A moment bootstrap for the Hubbard model on the rectangular lattice at n = 1/2

Spin-½ electrons move on an infinite two-dimensional lattice. The bond vectors, in the lattice basis, are of two types:
  α (chains): (1,0), with t = 1
  β (between chains): (0,1), with t = 0.8
Each site has four bonds.

  H = −Σ_bonds t T_ij + Σ_sites U d_i,

with T_ij = Σ_σ (c†_iσ c_jσ + h.c.), n_i = n_i↑ + n_i↓ and d_i = n_i↑ n_i↓. Here U = 1. There are n = 1/2 electrons per site, and e is the ground-state energy per site. Which families of operators raise the lower bound on e most?

Bounds on e are rounded outwards (lower ones down, upper ones up), and a tiny safety margin can shift even round values. Gaps and percentages come from the rounded bounds.

For any operators O_a, the matrix ⟨O_a† O_b⟩ is positive semidefinite. The expectation values (moments) of a ground state averaged over the symmetries of H obey this. So the least energy of all symmetric moments that do, and that have the given density, is a lower bound, which a sum of squares certifies. Sites are named by position, so 10 is the site at (1,0). The equation of motion
  [c↑(11), H] = −[c↑(01) + c↑(21)] − 0.8 [c↑(10) + c↑(12)] + n↓(11) c↑(11)
suggests which O to try.

Positive density matrices on single bonds, kept throughout, give e ≥ −1.80001. At that optimum the amplitudes g = ⟨c†_i↑ c_j↑⟩ around a site have Σg² = 4 × 0.250² ≈ 0.250, above Pauli's limit ⟨n↑⟩(1 − ⟨n↑⟩) = 0.250 × 0.750 ≈ 0.188. Operators are taken from windows: those of radius 0 to 4, counted in bonds, around the site 00 hold 1, 5, 13, 25 and 41 sites. Taking as O every c_i and c†_i in the largest window gives −1.22473. That optimum has Σg² = 2 × 0.181² + 2 × 0.156² ≈ 0.114. The site is empty, spin up, spin down or doubly occupied with probabilities 0.500, 0.250, 0.250 and 0, for which Cauchy–Schwarz allows 0.250(√0.500 + √0)² ≈ 0.125. Adding b_iσ = (2n_i,−σ − 1)c_iσ gives −1.17436. With windows of radius 0, 1, 2, 3 and 4 this bound is −1.80001, −1.51217, −1.24800, −1.19277 and −1.17436.

Upper bounds come from trial states. Uncorrelated sites, filled at random so as to minimize just the on-site terms, have energy 0. A Hartree–Fock state with no appreciable local spins and about equal densities on all sites gives e ≤ −1.12363. Separate strips holding 7/8 of the bonds, in matrix-product states of bond dimension 50, give e ≤ −1.01308. A gap is the distance from a lower bound to −1.12363, relative to the energy 1.12363 gained over the uncorrelated sites.

Each round now tries every remaining family and keeps the best. One-site operators fill the window of radius 2, and the others that of radius 1, which has 4 bonds. Here a pair i, j is a bond; a triple i, j, k is any three connected sites; l is two bonds from i; ñ_i = n_i − 1; S is the spin. Adjoints and all spin components are included. The 4-site ρ is the density matrix of the sites 00 01 10 11. A ground state also has ⟨[H, O]⟩ = 0, which is tried for number-conserving O of low degree whose equation needs no new moments. Trials above a size limit were skipped. Each entry is the rise of the rounded lower bound, in percent of the distance 0.05073 from −1.17436 to the upper bound, and 0 stands for anything under 0.05.
family | new moments at first | round 1 | round 2 | round 3 | round 4 | round 5
{n_i, n_i², S_i, c†_i c_j} | 87 | 0 | 0 | 0 | 0 | 0
{c_i c_i, c_i c_j} | 28 | 0 | 0 | 0 | 0 | 0
ñ_i c_j | 124 | 1.6 | 0.2 | 0.2 | 0.1 | 0.3
S_i c_j | 124 | 3.4 | kept | kept | kept | kept
c†_i c_j c_j | 123 | 0.7 | 0 | 0 | 0 | 0.2
S_i S_j | 6 | 0 | 0 | 0 | 0 | 0
ñ_i ñ_j | 6 | 0 | 0 | 0 | 0 | 0
{c†_i b_j, b†_i b_j} | 37 | 0 | 0 | 0 | 0 | 0
S_i b_j | 124 | 2.1 | 0.5 | kept | kept | kept
c†_i c_j c_k | 808 | 0 | 0.4 | 0.2 | 0.2 | kept
ñ_i c_l | 198 | 0 | 0 | 0 | 0 | not tried
S_i c_l | 201 | 0 | 0.2 | 0.2 | kept | kept
4-site ρ | 275 | 0.4 | 0.1 | 0 | 0 | not tried
⟨[H, O]⟩ = 0 | 0 | no equations | no equations | no equations | no equations | 0
Most of what S_i b_j offered in round 1 is also supplied by S_i c_j. Most of what ñ_i c_j offered in round 1 is also supplied by S_i c_j.

In the ladder each row adds to those above it. The last columns are some uncertified means at one optimum. Sums and limits use their unrounded values.
added | moments | largest matrix | seconds for this solve alone | lower bound | gap | d_i | T_ij on α | T_ij on β | S_i·S_j on α | S_i·S_j on β | Σg² | its Cauchy–Schwarz limit
bonds only | 18 | 4 | <0.1 | −1.80001 | 60% | 0.000 | 1.000 | 1.000 | 0.000 | 0.000 | 0.250 | 0.125
c_i | 60 | 41 | <0.1 | −1.22473 | 9.0% | 0.000 | 0.725 | 0.624 | −0.025 | −0.034 | 0.114 | 0.125
b_i | 144 | 82 | 0.2 | −1.17436 | 4.5% | 0.040 | 0.720 | 0.617 | −0.092 | −0.089 | 0.112 | 0.183
S_i c_j | 268 | 90 | 0.4 | −1.17261 | 4.4% | 0.043 | 0.720 | 0.620 | −0.050 | −0.039 | 0.113 | 0.185
S_i b_j | 381 | 98 | 0.8 | −1.17234 | 4.3% | 0.044 | 0.720 | 0.620 | −0.050 | −0.038 | 0.113 | 0.185
S_i c_l | 605 | 110 | 1 | −1.17222 | 4.3% | 0.044 | 0.720 | 0.620 | −0.049 | −0.038 | 0.113 | 0.185
c†_i c_j c_k | 1451 | 146 | 6 | −1.17211 | 4.3% | 0.044 | 0.720 | 0.620 | −0.049 | −0.038 | 0.113 | 0.185
ñ_i c_j | 1551 | 154 | 8 | −1.17195 | 4.3% | 0.044 | 0.721 | 0.620 | −0.049 | −0.038 | 0.113 | 0.185
all the others at once | 2197 | 174 | 19 | −1.17120 | 4.2% | 0.047 | 0.722 | 0.620 | −0.049 | −0.038 | 0.113 | 0.186

From the bound −1.17195 after round 5, leaving out c_i costs 0.27101; b_i costs 0.01653; S_i c_j costs 0.00048; c†_i c_j c_k costs 0.00021; ñ_i c_j costs 0.00016; S_i c_l costs 0.00013; S_i b_j costs 0.00005.

The gap 0.04757 of the best bound splits among the terms of H by the difference of their uncertified means:
term | coefficient per site | mean in the bound | in the best trial state | part of the gap
d_i | 1 | 0.0466 | 0.0625 | 0.016
T_ij on α bonds | −1 | 0.7216 | 0.7001 | 0.022
T_ij on β bonds | −0.8 | 0.6203 | 0.6075 | 0.010

Result: −1.17120 ≤ e ≤ −1.12363, a gap of 4.2%.